From DQ towards DQG, one inequality at a time: quartet TaH⁺, (5e, 7o)

The bond length is set to 1.75 Å. H is the Coulomb Hamiltonian of 5 electrons in the 7 natural orbitals of a ⁴A₂ CASSCF/def2-SVP (core potential on Ta) solution, with 4 inner orbitals (2 a₁, 1 b₁, 1 b₂) kept full. This finite model is defined by its integrals in double precision, and its lower bounds say nothing about the continuum.

Orbitals (C2v labels; main atomic weights):
1 (a₁): σ; H 1s 60%, Ta 5d 26%
2 (a₁): σ on Ta; Ta 6s 53%, Ta 5d 44%
3 (a₁), 4 (a₂): Ta 5dδ
5 (b₁), 6 (b₂): Ta 5dπ
7 (a₁): σ*; H 1s 37%, Ta 6s 30%

The determinant Φ with occupations |2111000⟩ and unpaired spins up lies at −56.6119 hartree. E is H's lowest quartet eigenvalue, in millihartree (mEh) from there, and −E will be called the correlation energy. Starting from the DQ lower bound, how much does each short violated inequality of type G buy?

Energy bounds are rounded outwards (lower ones down, upper ones up). The gaps and percentages that follow come from the printed numbers.

⟨H⟩ is linear in the one- and two-electron density matrices (the moments), so its minimum under conditions that every state obeys is a lower bound, here certified in interval arithmetic. The minimizing moments are called the optimum. With annihilators a, occupations n = a†a and their total N, ⟨B†B⟩ ≥ 0 for any linear combination B of monomials aa (D), a†a† (Q) or a†a (G). With S_z = S = 3/2, the sum rules are ⟨X(N↑ − 4)⟩ = ⟨X(N↓ − 1)⟩ = ⟨XS₊⟩ = 0 for X = 1 or a†a.

Full CI (60 ⁴A₂ functions) gives a state Ψ with the leading weights |2111000⟩ 0.835, |2100110⟩ 0.136, |0111002⟩ 0.019, |0100112⟩ 0.0031, |1111001⟩ 0.0027, |1100111⟩ 0.0012 and occupations 1.949, 0.999, 0.859, 0.859, 0.143, 0.143, 0.049. Another quartet lies only about 3.2 mEh higher, so an optimum may resemble a mixture of states more than Ψ. Ψ proves E ≤ −31.948 and is numerically exact, so a lower bound's gap to that is its own slack. DQ gives E ≥ −44.79, a gap of 40% of the correlation energy, and DQG gives E ≥ −33.612 (5.2%, in 0.8 s). Each step below finds a few monomials that expose a violation in the last optimum, imposes the condition on all their combinations (a small block of its matrix), and minimizes again. Progress is given as a share of the way from DQ to DQG. Moments are uncertified, and those of the DQ optimum include the occupations 1.921, 0.970, 0.766, 0.766, 0.253, 0.253, 0.071.

Step 1. The optimum violates G on orbitals 1 [σ], 3, 4 [Ta 5dδ] and 5, 6 [Ta 5dπ]. Take B₁ = a†₆↑a₃↑, B₂ = a†₄↑a₅↑ and B₃ = a†₁↓a₆↓.
rounded mean of | Ψ | DQ
B₁†B₁ = n₃↑(1−n₆↑) = n₃↑ − n₃↑n₆↑ | 0.857 | 0.727
B₂†B₂ = (1−n₄↑)n₅↑ = n₅↑ − n₄↑n₅↑ | 0.141 | 0.206
B₃†B₃ = (1−n₁↓)n₆↓ = n₆↓ − n₁↓n₆↓ | 0.002 | 0.011
B₁†B₂ = a†₃↑a₆↑a†₄↑a₅↑ = −a†₃↑a†₄↑a₆↑a₅↑ | 0.346 | 0.343
B₁†B₃ = a†₃↑a₆↑a†₁↓a₆↓ = −a†₁↓a†₃↑a₆↓a₆↑ | 0.020 | 0.087
B₂†B₃ = a†₅↑a₄↑a†₁↓a₆↓ = −a†₁↓a†₅↑a₆↓a₄↑ | 0.008 | −0.034
For B = B₁ − B₂ − 2B₃, the last column gives ⟨B†B⟩ = 0.727 + 0.206 + 4×0.011 − 2×0.343 − 4×0.087 − 4×0.034 = −0.193, against 0.266 in Ψ. Then E ≥ −44.51, up by 0.28, and 2.5% of the way.

Step 2. The optimum violates G on orbitals 1 [σ], 3, 4 [Ta 5dδ] and 5, 6 [Ta 5dπ]. Take B₁ = a†₅↑a₃↑, B₂ = a†₄↑a₆↑ and B₃ = a†₁↓a₅↓.
rounded mean of | Ψ | after step 1
B₁†B₁ = n₃↑(1−n₅↑) = n₃↑ − n₃↑n₅↑ | 0.857 | 0.510
B₂†B₂ = (1−n₄↑)n₆↑ = n₆↑ − n₄↑n₆↑ | 0.141 | 0.092
B₃†B₃ = (1−n₁↓)n₅↓ = n₅↓ − n₁↓n₅↓ | 0.002 | 0.011
B₁†B₂ = a†₃↑a₅↑a†₄↑a₆↑ = a†₃↑a†₄↑a₆↑a₅↑ | −0.346 | −0.222
B₁†B₃ = a†₃↑a₅↑a†₁↓a₅↓ = −a†₁↓a†₃↑a₅↓a₅↑ | −0.020 | −0.074
B₂†B₃ = a†₆↑a₄↑a†₁↓a₅↓ = −a†₁↓a†₆↑a₅↓a₄↑ | 0.008 | −0.046
For B = B₁ + 2B₂ + 2B₃, the last column gives ⟨B†B⟩ = 0.510 + 4×0.092 + 4×0.011 − 4×0.222 − 4×0.074 − 8×0.046 = −0.630, against 0.029 in Ψ. Then E ≥ −44.03, up by 0.48, and 6.8% of the way.

Step 3. The optimum violates G on orbitals 1 [σ], 3, 4 [Ta 5dδ] and 5, 6 [Ta 5dπ]. Take B₁ = a†₆↑a₄↑, B₂ = a†₃↑a₅↑ and B₃ = a†₁↓a₅↓.
rounded mean of | Ψ | after step 2
B₁†B₁ = n₄↑(1−n₆↑) = n₄↑ − n₄↑n₆↑ | 0.857 | 0.581
B₂†B₂ = (1−n₃↑)n₅↑ = n₅↑ − n₃↑n₅↑ | 0.141 | 0.229
B₃†B₃ = (1−n₁↓)n₅↓ = n₅↓ − n₁↓n₅↓ | 0.002 | 0.011
B₁†B₂ = a†₄↑a₆↑a†₃↑a₅↑ = a†₃↑a†₄↑a₆↑a₅↑ | −0.346 | −0.184
B₁†B₃ = a†₄↑a₆↑a†₁↓a₅↓ = a†₁↓a†₄↑a₆↑a₅↓ | −0.020 | −0.108
B₂†B₃ = a†₅↑a₃↑a†₁↓a₅↓ = −a†₁↓a†₅↑a₅↓a₃↑ | 0.008 | −0.057
For B = B₁ + B₂ + 2B₃, the last column gives ⟨B†B⟩ = 0.581 + 0.229 + 4×0.011 − 2×0.184 − 4×0.108 − 4×0.057 = −0.174, against 0.266 in Ψ. Then E ≥ −43.58, up by 0.45, and 11% of the way.

Step 4. The optimum violates G on orbitals 1 [σ], 4 [Ta 5dδ] and 5, 6 [Ta 5dπ]. Take B₁ = a†₅↑a₄↑ and B₂ = a†₁↓a₆↓.
rounded mean of | Ψ | after step 3
B₁†B₁ = n₄↑(1−n₅↑) = n₄↑ − n₄↑n₅↑ | 0.857 | 0.441
B₂†B₂ = (1−n₁↓)n₆↓ = n₆↓ − n₁↓n₆↓ | 0.002 | 0.014
B₁†B₂ = a†₄↑a₅↑a†₁↓a₆↓ = −a†₁↓a†₄↑a₆↓a₅↑ | −0.020 | −0.138
In the last column the cross term's size exceeds the Cauchy–Schwarz limit √(0.441×0.014) = 0.079. For B = B₁ + 3B₂, ⟨B†B⟩ = 0.441 + 9×0.014 − 6×0.138 = −0.261, against 0.755 in Ψ. Then E ≥ −43.28, up by 0.30, and 14% of the way.

Step 5. The optimum violates G on orbitals 1 [σ], 3 [Ta 5dδ] and 6 [Ta 5dπ]. Take B₁ = a†₃↑a₆↑ and B₂ = a†₁↓a₆↓.
rounded mean of | Ψ | after step 4
B₁†B₁ = (1−n₃↑)n₆↑ = n₆↑ − n₃↑n₆↑ | 0.141 | 0.057
B₂†B₂ = (1−n₁↓)n₆↓ = n₆↓ − n₁↓n₆↓ | 0.002 | 0.012
B₁†B₂ = a†₆↑a₃↑a†₁↓a₆↓ = −a†₁↓a†₆↑a₆↓a₃↑ | −0.008 | 0.054
In the last column the cross term's size exceeds the Cauchy–Schwarz limit √(0.057×0.012) = 0.026. For B = B₁ − B₂, ⟨B†B⟩ = 0.057 + 0.012 − 2×0.054 = −0.039, against 0.159 in Ψ. Then E ≥ −43.22, up by 0.06, and 14% of the way.

Step 6. The optimum violates G on orbital 1 [σ]. For B = a†₁↑a₁↓, B†B = (1−n₁↑)n₁↓ = n₁↓ − n₁↑n₁↓ has the mean 0.001 in Ψ, but −0.019 in that optimum. Then E ≥ −42.32, up by 0.90, and 22% of the way.

Step 7. The optimum violates G on orbitals 1 [σ], 3, 4 [Ta 5dδ] and 5, 6 [Ta 5dπ]. Take B₁ = a†₅↑a₄↑, B₂ = a†₃↑a₆↑ and B₃ = a†₁↓a₆↓.
rounded mean of | Ψ | after step 6
B₁†B₁ = n₄↑(1−n₅↑) = n₄↑ − n₄↑n₅↑ | 0.857 | 0.504
B₂†B₂ = (1−n₃↑)n₆↑ = n₆↑ − n₃↑n₆↑ | 0.141 | 0.135
B₃†B₃ = (1−n₁↓)n₆↓ = n₆↓ − n₁↓n₆↓ | 0.002 | 0.014
B₁†B₂ = a†₄↑a₅↑a†₃↑a₆↑ = −a†₃↑a†₄↑a₆↑a₅↑ | 0.346 | 0.166
B₁†B₃ = a†₄↑a₅↑a†₁↓a₆↓ = −a†₁↓a†₄↑a₆↓a₅↑ | −0.020 | −0.084
B₂†B₃ = a†₆↑a₃↑a†₁↓a₆↓ = −a†₁↓a†₆↑a₆↓a₃↑ | −0.008 | 0.043
For B = B₁ − B₂ + 2B₃, the last column gives ⟨B†B⟩ = 0.504 + 0.135 + 4×0.014 − 2×0.166 − 4×0.084 − 4×0.043 = −0.145, against 0.266 in Ψ. Then E ≥ −41.76, up by 0.56, and 27% of the way.

Step 8. The optimum violates G on orbital 7 [σ*]. For B = a†₇↑a₇↓, B†B = (1−n₇↑)n₇↓ = n₇↓ − n₇↑n₇↓ has the mean 0.001 in Ψ, but −0.016 in that optimum. Then E ≥ −39.57, up by 2.19, and 47% of the way.

Step 9. The optimum violates G on orbitals 1 [σ], 2 [σ on Ta] and 7 [σ*]. Take B₁ = a†₂↑a₁↓ and B₂ = a†₂↑a₇↓.
rounded mean of | Ψ | after step 8
B₁†B₁ = n₁↓(1−n₂↑) = n₁↓ − n₁↓n₂↑ | 0.000 | 0.007
B₂†B₂ = (1−n₂↑)n₇↓ = n₇↓ − n₂↑n₇↓ | 0.001 | −0.004
B₁†B₂ = (1 − n₂↑)a†₁↓a₇↓ | 0.000 | 0.037
The last column's −0.004 for B₂ is already impossible, and the cross term makes it worse. For B = B₁ − B₂, ⟨B†B⟩ = 0.007 − 0.004 − 2×0.037 = −0.071, against 0.001 in Ψ. Then E ≥ −39.22, up by 0.35, and 50% of the way.

Step 10. The optimum violates G on orbitals 1 [σ] and 2 [σ on Ta]. Take B₁ = a†₂↑a₁↓ and B₂ = a†₂↑a₂↓.
rounded mean of | Ψ | after step 9
B₁†B₁ = n₁↓(1−n₂↑) = n₁↓ − n₁↓n₂↑ | 0.000 | 0.024
B₂†B₂ = (1−n₂↑)n₂↓ = n₂↓ − n₂↑n₂↓ | 0.001 | 0.005
B₁†B₂ = (1 − n₂↑)a†₁↓a₂↓ | 0.000 | −0.030
In the last column the cross term's size exceeds the Cauchy–Schwarz limit √(0.024×0.005) = 0.011. For B = B₁ + B₂, ⟨B†B⟩ = 0.024 + 0.005 − 2×0.030 = −0.031, against 0.001 in Ψ. Then E ≥ −39.08, up by 0.14, and 51% of the way.

Some later steps, taken in the same way:
step | type | the block's lowest eigenvalue | E ≥ | of the way | gap over −E
15 | G | −0.0066 | −38.81 | 53% | 21%
20 | G | −0.0034 | −38.09 | 60% | 19%
30 | G | −0.011 | −37.63 | 64% | 18%
40 | G | −0.0023 | −37.52 | 65% | 17%

At step 10, withdrawing the block of step 1, 2, 3, 4, 5, 6, 7, 8, 9 or 10 would cost 0.63, 0.63, 0.74, under 0.01, under 0.01, 0.15, 0.43, 2.59, 0.37 or 0.14 mEh. After step 40, the whole matrix still has an eigenvalue of −0.046 in G.